Cluster expansion of a lattice gas on the bcc lattice: how to share the energy among clusters

The infinite bcc lattice consists of the integer points (x, y, z) with all three coordinates even or all odd, with metric R² = x² + y² + z². Each site has an occupation n = 0 or 1, and H = Σ V nᵢnⱼ + Σ W nᵢnⱼnₖ − Σ μ nᵢ, counting each pair once, with couplings labelled by symmetry class. W₁ acts on every image of the triangle (0,0,0), (2,0,0), (1,1,1) (12 per site). W₂ acts on every image of the triangle (0,0,0), (2,2,0), (1,1,1) (12 per site).

class | R² | example | pairs per site
1 | 3 | (0,0,0) to (1,1,1) | 4

Bound the ground-state energy per site, E₀, for (V₁, W₁, W₂, μ) = (12, −4, 3, 60), (3, 1, −1, 11) and (4, 2, −1, 58).

Lower bounds given as decimals are rounded down. Gaps come from the printed bounds.

With spatial averages θ = ⟨n⟩, P = ⟨nᵢnⱼ⟩ and T = ⟨nᵢnⱼnₖ⟩, the energy per site is E = 4V₁P₁ + 12W₁T₁ + 12W₂T₂ − μθ. If a cluster's energy ε averages to E over its symmetry images, then E₀ ≥ min ε. Equal shares divide each coefficient by the number of such terms in the cluster. Optimized shares, from a linear program, move weight between terms that are congruent under the lattice's symmetries. Consistent marginals also allow differences of congruent products that are not in H, which average to zero too. Every bound is checked exactly on all states. The clusters need not be nested, and a site's letter also stands for its value.

sites | cluster | terms in θ, P₁, T₁, T₂ | states up to symmetry
6 | a (1,1,−1), b (0,0,0), c (2,0,0), d (0,2,0), e (2,2,0), f (1,1,1) | 6, 8, 12, 4 | 18
8 | a (1,1,−1), b (0,0,0), c (2,0,0), d (0,2,0), e (1,−1,1), f (−1,1,1), g (1,1,1), k (0,0,2) | 8, 13, 18, 12 | 46
9 | a (0,0,0), b (2,0,0), c (0,2,0), d (2,2,0), e (1,1,1), f (0,0,2), g (2,0,2), k (0,2,2), l (2,2,2) | 9, 8, 12, 12 | 44
10 | a (0,−2,0), b (−2,0,0), c (0,0,0), d (2,0,0), e (0,2,0), f (−1,−1,1), g (1,−1,1), k (−1,1,1), l (1,1,1), m (0,0,2) | 10, 16, 24, 16 | 204
13 | a (0,0,0), b (2,0,0), c (0,2,0), d (2,2,0), e (1,−1,1), f (−1,1,1), g (1,1,1), k (3,1,1), l (1,3,1), m (0,0,2), o (2,0,2), p (0,2,2), r (2,2,2) | 13, 24, 44, 28 | 708

The 6-site cluster can be checked by hand. The table below lists its states up to symmetry, with their sums of the terms in θ, P₁, T₁, T₂, and their energies.
For (12, −4, 3, 60), equal shares for (θ, P₁, T₁, T₂) are (−10, 6, −4, 9), which gives ε₁ ≥ −40. Adding −(32/7)(a + f) + (16/7)(b + c + d + e) − (20/7)(abc + abd + ace + ade + bcf + bdf + cef + def) + (40/7)(abf + acf + adf + aef), which averages to 0, gives ε₁′ ≥ −216/7.
For (3, 1, −1, 11), equal shares are (−11/6, 3/2, 1, −3), which gives ε₂ ≥ −22/3. Adding −(11/12)(a + f) + (11/24)(b + c + d + e) − (3/16)(abc + abd + ace + ade + bcf + bdf + cef + def) + (3/8)(abf + acf + adf + aef), which averages to 0, gives ε₂′ ≥ −11/2.
For (4, 2, −1, 58), equal shares are (−29/3, 2, 2, −3), which gives ε₃ ≥ −116/3. Adding −(17/6)(a + f) + (17/12)(b + c + d + e), which averages to 0, gives ε₃′ ≥ −71/2.

abcdef | sums of its terms | ε₁ | 7ε₁′ | 6ε₂ | 16ε₂′ | 3ε₃ | 4ε₃′
000000 | 0, 0, 0, 0 | 0 | 0 | 0 | 0 | 0 | 0
000001 | 1, 0, 0, 0 | −10 | −102 | −11 | −44 | −29 | −50
000010 | 1, 0, 0, 0 | −10 | −54 | −11 | −22 | −29 | −33
000011 | 2, 1, 0, 0 | −14 | −114 | −13 | −42 | −52 | −75
000110 | 2, 0, 0, 0 | −20 | −108 | −22 | −44 | −58 | −66
000111 | 3, 2, 1, 0 | −22 | −174 | −9 | −27 | −69 | −92
001100 | 2, 0, 0, 0 | −20 | −108 | −22 | −44 | −58 | −66
001101 | 3, 2, 0, 1 | −9 | −63 | −33 | −88 | −84 | −112
001110 | 3, 0, 0, 0 | −30 | −162 | −33 | −66 | −87 | −99
001111 | 4, 3, 2, 1 | −21 | −171 | −23 | −60 | −95 | −121
011110 | 4, 0, 0, 0 | −40 | −216 | −44 | −88 | −116 | −132
011111 | 5, 4, 4, 2 | −24 | −216 | −31 | −80 | −115 | −142
100001 | 2, 0, 0, 0 | −20 | −204 | −22 | −88 | −58 | −100
100011 | 3, 2, 1, 0 | −22 | −162 | −9 | −40 | −69 | −109
100111 | 4, 4, 4, 0 | −32 | −216 | 16 | 34 | −68 | −102
101101 | 4, 4, 2, 2 | −6 | 6 | −32 | −88 | −98 | −142
101111 | 5, 6, 7, 2 | −24 | −144 | 5 | 12 | −85 | −119
111111 | 6, 8, 12, 4 | −24 | −168 | 6 | 16 | −90 | −120

For (12, −4, 3, 60), take vacancies only where z ≡ 0 mod 3 (3-site cell, C11b order). Its moments (θ, P₁, T₁, T₂) are (2/3, 1/3, 2/9, 1/9), so E₀ ≤ −92/3. The table gives a lowest state of each cluster under equal shares, and its lower bounds. Gaps, in brackets, are relative to the ordering energy (a uniformly random configuration’s energy minus this one’s), −39/2 + 92/3 = 67/6. Consistent marginals gain nothing over optimized shares on these clusters.

sites | lowest state | equal | optimized
6 | 011110 | −40 (84%) | −216/7 (1.7%)
8 | 01111110 | −1345/39 (34%) | −92/3
9 | 111101111 | −160/3 (203%) | −92/3
10 | 1111111110 | −73/2 (52%) | −92/3
13 | 1111000001111 | −480/13 (56%) | −92/3

So E₀ = −92/3. On 6 sites equal shares pick 011110, which, averaged over the cluster's symmetries, gives ⟨b⟩ = 1 but ⟨a⟩ = 0, although these are congruent.

For (3, 1, −1, 11), take particles only where x ≡ 0 mod 2 (2-site cell, B2 order). Its moments are (1/2, 0, 0, 0), so E₀ ≤ −11/2. Gaps, in brackets, are relative to the ordering energy, −5/2 + 11/2 = 3. Consistent marginals gain nothing over optimized shares on these clusters.

sites | lowest state | equal | optimized
6 | 011110 | −22/3 (61%) | −11/2
8 | 10111101 | −453/52 (107%) | −11/2
9 | 111101111 | −88/9 (143%) | −22/3 (61%)
10 | 1101101101 | −169/20 (98%) | −11/2
13 | 1111000001111 | −88/13 (42%) | −11/2

So E₀ = −11/2.

For (4, 2, −1, 58), take vacancies only where x + y + z ≡ 0 mod 4 (4-site cell, D0₃ order). Its moments are (3/4, 1/2, 1/4, 1/2), so E₀ ≤ −71/2. Gaps, in brackets, are relative to the ordering energy, −47/2 + 71/2 = 12. Consistent marginals gain nothing over optimized shares on these clusters.

sites | lowest state | equal | optimized
6 | 011110 | −116/3 (26%) | −71/2
8 | 10111101 | −1095/26 (55%) | −71/2
9 | 111101111 | −464/9 (134%) | −112/3 (15%)
10 | 1101111111 | −427/10 (60%) | −71/2
13 | 1111110111111 | −41.002 (46%) | −71/2

So E₀ = −71/2.

The linear programs for the two largest clusters took 0.1 s on 10 sites and 0.6 s on 13 sites.